Laser alignment of 1,4-dioxine at 30 GW/cm²

Treat 1,4-dioxine (SMILES C1=COC=CO1) as a rigid rotor with polarizabilities 8.87, 8.47 and 5.39 Å³ along its principal axes of inertia a, b and c (B3LYP/def2-SVPD), in a linearly polarized, nonresonant laser. With no angular momentum about the polarization, a state is a function of the polarization's direction n = (x, y, z) in that frame. In GHz, with L = −i n×∇ on the unit sphere, rounded rotational constants, a coupling of 0.3163 per Å³·GW/cm² and an isotropic shift dropped,

H = 6.27 L_x² + 5.4 L_y² + 2.9 L_z² − 33x² − 29.2y².

Ignoring nuclear spin, bound the ground level E, the distance δ to the lowest level that is odd under n → −n, and the alignment ⟨x²⟩. All claims are about this model, not about experiment.

Bounds, including derived ones, are rounded outwards (lower ones down, upper ones up). Percentages come from the printed numbers.

Write X = x², Y = y² and Z = z², so that X + Y + Z = 1. Since ‖(iL_x − w·yz)ψ‖² ≥ 0, L_x² ≥ w(Z − Y) − w²YZ for any real w, and cyclically for the other axes. The choices w = (−1.14, 1.63, −0.546) give

6.27 L_x² ≥ −7.1478(Z − Y) − 8.148492YZ,
5.4 L_y² ≥ 8.802(X − Z) − 14.34726ZX,
2.9 L_z² ≥ −1.5834(Y − X) − 0.8645364XY,

so H ≥ U ≈ −22.6146X − 23.6356Y − 15.9498Z − 8.1485YZ − 14.3473ZX − 0.8645XY. A quadratic on a triangle is lowest at a corner, or at a stationary point of an edge or of the inside. The corners give −22.6146, −23.6356 and −15.9498, and the stationary points −23.6422 at (0, 0.972, 0.028), −23.6430 at (0.732, 0, 0.268) and −23.6414 at (0.297, 0.577, 0.126). Hence E ≥ −23.644, where the potential alone gives −33.

The table shows what each square is worth, with the other w's optimized again. If the w's add to zero, U is the local energy of the exponential of a quadratic form, as in Barta's method. Slack is the distance to the best upper bound below, −22.865248198, relative to the zero-point energy 10.1.

choice | bound | slack
all three free | −23.644 | 7.7%
sum zero: (−1.12, 1.637, −0.517) | −23.678 | 8.0%
without 6.27 L_x² | −26.20 | 33%
without 5.4 L_y² | −27.50 | 46%
without 2.9 L_z² | −24.36 | 15%

From above, a constant has energy −62.2/3, so E ≤ −20.733, too high by 21% of the zero-point energy. To converge, keep the spherical harmonics of one parity up to degree J (Ritz's upper bound), and among the rest replace the potential by −33. That lowers H and leaves only degree J + 2 coupled, while higher degrees lie above 2.9(J + 4)(J + 5) − 33.

J (even, odd) | E | odd level | δ | time
0, 1 | [−24.2, −20.7] | [−18.32, −17.33] | [2.3, 6.9] | 9 ms
2, 3 | [−22.870, −22.838] | [−18.0913, −18.0865] | [4.746, 4.784] | 10 ms
4, 5 | [−22.865253, −22.865187] | [−18.0907651, −18.0907594] | [4.77442, 4.77450] | 10 ms
6, 7 | [−22.865248242, −22.865248198] | [−18.090764735, −18.090764730] | [4.77448, 4.77449] | 20 ms

This passes the three squares at J = 2. Without the laser δ would be 8.3, so it is now 0.58 of that. E is concave in the coefficient 33 of −x², with slope −⟨x²⟩. It is at least −22.73489 at 32.7 and −22.99651 at 33.3, and at most −22.86524 midway. So (−22.73489 + 22.86524)/0.3 ≤ ⟨x²⟩ ≤ (−22.86524 + 22.99651)/0.3, and the a axis of 1,4-dioxine has 0.4345 ≤ ⟨x²⟩ ≤ 0.4376. The last Ritz state has means (0.436, 0.35, 0.214) for (X, Y, Z), uncertified.

Gaps and ratios use the printed bounds unless stated. Intermediate decimals and uncertified values are each rounded from full precision.